Proving Temple's hypothesis for ¹A₁, ³A₁ and ³E in He₂H₃⁵⁺ (centred tetrahedron, R = 1 bohr)

Two electrons move in the continuum around fixed nuclei: He(2), H(1), H(2) and H(3) form a regular tetrahedron, at a distance R from He(1) at its centre, where R = 1. In atomic units Ĥ = h₁ + h₂ + 1/r₁₂, with h = −∇²/2 − 2/r_He(1) − 2/r_He(2) − 1/r_H(1) − 1/r_H(2) − 1/r_H(3). Energies omit the nuclear repulsion, 3·2/1 + 4/1 + 3·1/1.633 + 3·2/1.633 ≈ 15.511. The point group is C3v, with He(1) at (0, 0, 0.14), He(2) at (0, 0, −0.86) and H(1) at (0.94, 0, 0.48) and the others placed by symmetry. In each of the sectors ¹A₁ (totally symmetric), ³A₁ and ³E (transforming like x), the levels are E₀ ≤ E₁ ≤ …, with each multiplet counted once. How much repulsion must a bound on E₁ keep for Temple's inequality to bound E₀?

Bounds are rounded outwards (lower ones and ρ down, upper ones up). Gaps and widths come from the printed numbers, and the gaps are rounded up.

For a normalized ψ of K symmetrized correlated Gaussians, λ = ⟨Ĥ⟩ is an upper bound and r = (Ĥ − λ)ψ is the residual. If λ < ρ ≤ E₁, then (Ĥ − E₀)(Ĥ − ρ) ≥ 0, which gives Temple's E₀ ≥ λ − ‖r‖²/(ρ − λ). Even with half its kinetic energy, h is certified to stay above −9.4. So with T the electrons' kinetic energy and any s > 0, Ĥ + c ≥ (T + s)/2 for c = 18.8 + s/2. Dividing the product by Ĥ + c discounts the residual's short wavelengths, and gives the weighted bound E₀ ≥ λ − μ(ρ + c)/(ρ − λ) for a certified μ ≥ 2⟨r|(T + s)⁻¹|r⟩. Both norms are rounded up far enough to cover the rounding of λ.

The states of h below −1.09 are counted by the eigenvalues above 1 of its Birman–Schwinger kernel. Expanding that in 1925 Sturmians, with a bound on the rest, shows that eigenvalue number 31 is at most 0.969, so there are only 30: 11×a₁ + 9×e + a₂. Gaussian orbitals |i⟩ approximate those, and 4×a₁ + 3×e more, marked °, allow for correlation. Bounds on their residuals prove h ≥ Σ eᵢ|i⟩⟨i| − 1.09(1 − P), where P projects on all 40. These are the main ones used below, with their radius about the centre of charge, their mean inverse distance from each kind of centre (which shows where they sit) and their e:

orbital | √⟨r²⟩ | ⟨1/r_He(1)⟩ | ⟨1/r_He(2)⟩ | ⟨1/r_H(1)⟩ | e
1a₁ | 0.740 | 2.10 | 1.28 | 0.92 | −6.990
2a₁ | 1.09 | 1.18 | 1.85 | 0.76 | −4.975
1e | 1.25 | 1.01 | 0.74 | 0.93 | −4.097
3a₁ | 1.61 | 1.14 | 0.68 | 0.75 | −3.358
4a₁ | 1.7 | 0.73 | 0.79 | 0.66 | −2.704
2e | 1.7 | 0.69 | 0.74 | 0.67 | −2.628
3e | 1.9 | 0.64 | 0.57 | 0.62 | −2.414
5a₁ | 2.3 | 0.59 | 0.73 | 0.45 | −2.262
4e | 2.6 | 0.55 | 0.46 | 0.49 | −2.058
6a₁ | 2.9 | 0.57 | 0.42 | 0.47 | −1.841
7e | 3.3 | 0.39 | 0.40 | 0.38 | −1.456
10a₁ | 4.1 | 0.36 | 0.41 | 0.29 | −1.322
11a₁ | 4.8 | 0.34 | 0.27 | 0.30 | −1.140
14a₁° | 2.3 | 1.13 | 1.24 | 0.61 | −0.402
12e° | 2.1 | 1.27 | 0.75 | 0.78 | −0.335
15a₁° | 2.4 | 2.01 | 0.75 | 0.85 | −0.188

Without repulsion a configuration has its bare energy, the sum of its e. A state with an electron outside P is only known to lie above −6.990 − 1.09 = −8.080, a ceiling on every bound from these orbitals. Bazley's projection restores part of the repulsion: by Cauchy–Schwarz, 1/r₁₂ is at least the operator that is (Q r₁₂ Q)⁻¹ on a set Q of configurations and 0 elsewhere, so that replacement lowers every level. A bound is set either by an eigenvalue of the matrix inside Q or by something left outside. Q starts from the lowest two configurations. Each later step adds the lowest one outside if that holds the bound down, and otherwise the one that gains most at that step. The first few give a certificate: with their bare energies D on a diagonal and a rounded matrix M ≥ Q r₁₂ Q, completing squares in D + M⁻¹ − x leaves as many negative ones as there are eigenvalues below x. That is done with the exact M⁻¹ and shown rounded, without terms under 0.0005, and rounding M and x can leave it a little below the table's row for the same configurations. The conclusions use each table's last row, and not these short certificates. Each table also shows how far below λ the two bounds on E₀ fall with that ρ, rounded up.

¹A₁ has 15·16/2 (a₁⊗a₁) + 12·13/2 (e⊗e) + 1·2/2 (a₂⊗a₂) = 199 configurations. With K = 128 (64 s), λ = −12.691303, ‖r‖² = 0.301, s = 5, c = 21.3 and μ = 4.10×10⁻⁵.

added to Q | its bare energy | ρ set by | ρ | ρ − λ | Temple gap | weighted gap
nothing |  | 1a₁ 2a₁ | −11.965 | 0.726303 | 0.415 | 0.000527
(1a₁)² | −6.990 − 6.990 = −13.980 | 1a₁ 2a₁ | −11.965 | 0.726303 | 0.415 | 0.000527
1a₁ 2a₁ | −6.990 − 4.975 = −11.965 | Q's matrix | −10.973 | 1.718303 | 0.176 | 0.000247
1a₁ 5a₁ | −6.990 − 2.262 = −9.252 | Q's matrix | −10.946 | 1.745303 | 0.173 | 0.000244
1a₁ 14a₁° | −6.990 − 0.402 = −7.392 | Q's matrix | −10.929 | 1.762303 | 0.171 | 0.000242
1a₁ 10a₁ | −6.990 − 1.322 = −8.312 | Q's matrix | −10.910 | 1.781303 | 0.169 | 0.000240
2a₁ 4a₁ | −4.975 − 2.704 = −7.679 | Q's matrix | −10.900 | 1.791303 | 0.169 | 0.000239
all 199 |  | Q's matrix | −10.827 | 1.864303 | 0.162 | 0.000231

Dropping the repulsion already gives ρ > λ. For the first three, with x = −10.948:

rows of M | rows of M⁻¹, to four decimals | diagonal of D + M⁻¹ − x
0.950  −0.050  0.018 | 1.0554  0.0515  −0.0021 | −1.9766
−0.050  1.013  −0.277 | 0.0515  1.0239  0.1249 | 0.0069
0.018  −0.277  2.264 | −0.0021  0.1249  0.4570 | 2.1530

The quadratic form is about 2.153(v₃ − 0.001v₁ + 0.058v₂)² − 1.977(v₁ − 0.026v₂)² + 0.0010v₂². Outside Q nothing is below 1a₁ 3a₁ at −10.348, so E₁ ≥ −10.948, against the table's −10.946.

³A₁ has 15·14/2 (a₁⊗a₁) + 12·11/2 (e⊗e) = 171 configurations. With K = 128 (65 s), λ = −11.156170, ‖r‖² = 0.390, s = 5, c = 21.3 and μ = 5.39×10⁻⁵.

added to Q | its bare energy | ρ set by | ρ | ρ − λ | Temple gap | weighted gap
nothing |  | 1a₁ 3a₁ | −10.348 | 0.808170 | 0.483 | 0.000731
1a₁ 2a₁ | −6.990 − 4.975 = −11.965 | 1a₁ 3a₁ | −10.348 | 0.808170 | 0.483 | 0.000731
1a₁ 3a₁ | −6.990 − 3.358 = −10.348 | Q's matrix | −9.749 | 1.407170 | 0.278 | 0.000443
1a₁ 6a₁ | −6.990 − 1.841 = −8.831 | Q's matrix | −9.733 | 1.423170 | 0.275 | 0.000439
1a₁ 15a₁° | −6.990 − 0.188 = −7.178 | Q's matrix | −9.725 | 1.431170 | 0.273 | 0.000436
1a₁ 11a₁ | −6.990 − 1.140 = −8.130 | Q's matrix | −9.716 | 1.440170 | 0.271 | 0.000434
1e 12e° | −4.097 − 0.335 = −4.432 | Q's matrix | −9.713 | 1.443170 | 0.271 | 0.000433
all 171 |  | Q's matrix | −9.691 | 1.465170 | 0.267 | 0.000428

Dropping the repulsion already gives ρ > λ. For the first three, with x = −9.734:

rows of M | rows of M⁻¹, to four decimals | diagonal of D + M⁻¹ − x
1.385  −0.046  −0.001 | 0.7227  0.0207  0.0033 | −1.5083
−0.046  1.672  −0.415 | 0.0207  0.6210  0.0902 | 0.0070
−0.001  −0.415  2.857 | 0.0033  0.0902  0.3631 | 1.2661

The quadratic form is about −1.508(v₁ − 0.014v₂ − 0.002v₃)² + 1.266(v₃ + 0.071v₂)² + 0.0009v₂². Outside Q nothing is below 1a₁ 4a₁ at −9.694, so E₁ ≥ −9.734, against the table's −9.733.

³E has 15·12 (a₁⊗e) + 12·11/2 (e⊗e) + 12·1 (e⊗a₂) = 258 configurations. With K = 128 (69 s), λ = −10.317752, ‖r‖² = 0.301, s = 5, c = 21.3 and μ = 0.000101.

added to Q | its bare energy | ρ set by | ρ | ρ − λ | Temple gap | weighted gap
nothing |  | 1a₁ 2e | −9.618 | 0.699752 | 0.431 | 0.001687
1a₁ 1e | −6.990 − 4.097 = −11.087 | 1a₁ 2e | −9.618 | 0.699752 | 0.431 | 0.001687
1a₁ 2e | −6.990 − 2.628 = −9.618 | 1a₁ 3e | −9.404 | 0.913752 | 0.330 | 0.001315
1a₁ 3e | −6.990 − 2.414 = −9.404 | 2a₁ 1e | −9.072 | 1.245752 | 0.242 | 0.000992
2a₁ 1e | −4.975 − 4.097 = −9.072 | Q's matrix | −9.050 | 1.267752 | 0.238 | 0.000976
1a₁ 7e | −6.990 − 1.456 = −8.446 | 1a₁ 4e | −9.048 | 1.269752 | 0.238 | 0.000975
1a₁ 4e | −6.990 − 2.058 = −9.048 | Q's matrix | −9.039 | 1.278752 | 0.236 | 0.000969
all 258 |  | Q's matrix | −9.005 | 1.312752 | 0.230 | 0.000946

Dropping the repulsion already gives ρ > λ. For the first three, with x = −9.051:

rows of M | rows of M⁻¹, to four decimals | diagonal of D + M⁻¹ − x
1.460  −0.014  −0.005 | 0.6850  0.0054  0.0018 | −1.3510
−0.014  1.760  0.000 | 0.0054  0.5682  0.0000 | 0.0012
−0.005  0.000  1.903 | 0.0018  0.0000  0.5255 | 0.1725

The quadratic form is about −1.351(v₁ − 0.004v₂ − 0.001v₃)² + 0.172v₃² + 0.0012v₂². Outside Q nothing is below 2a₁ 1e at −9.072, so E₁ ≥ −9.072.

Below, E₀ is enclosed by λ and the smallest gap. Separate Ritz calculations bound E₁ from above. The width of E₀'s enclosure is given relative to the ionization energy (the ion's ground energy, from a separate trial function, less this level's upper bound: −6.988 + 12.691 = 5.703 for ¹A₁, −6.988 + 11.156 = 4.168 for ³A₁, −6.988 + 10.317 = 3.329 for ³E).

sector | leading configurations of E₀ → E₁ (uncertified) | E₀ | width | E₁ | E₁ − E₀
¹A₁ | (1a₁)² (97%) → 1a₁ 2a₁ (96%) | [−12.691534, −12.691303] | 0.0041% | [−10.827, −10.753] | [1.864, 1.939]
³A₁ | 1a₁ 2a₁ (over 99%) → 1a₁ 3a₁ (98%) | [−11.156598, −11.156170] | 0.010% | [−9.691, −9.679] | [1.465, 1.478]
³E | 1a₁ 1e (99%) → 1a₁ 2e (97%) | [−10.318698, −10.317752] | 0.028% | [−9.005, −8.983] | [1.312, 1.336]

The second Ritz value of ψ's Gaussians, −10.747 in ¹A₁, −9.663 in ³A₁ and −8.806 in ³E, is above E₁ and would be a false ρ. The lowest triplet is ³A₁, as the same methods give ³E ≥ −10.318698 and ³A₂ ≥ −8.115.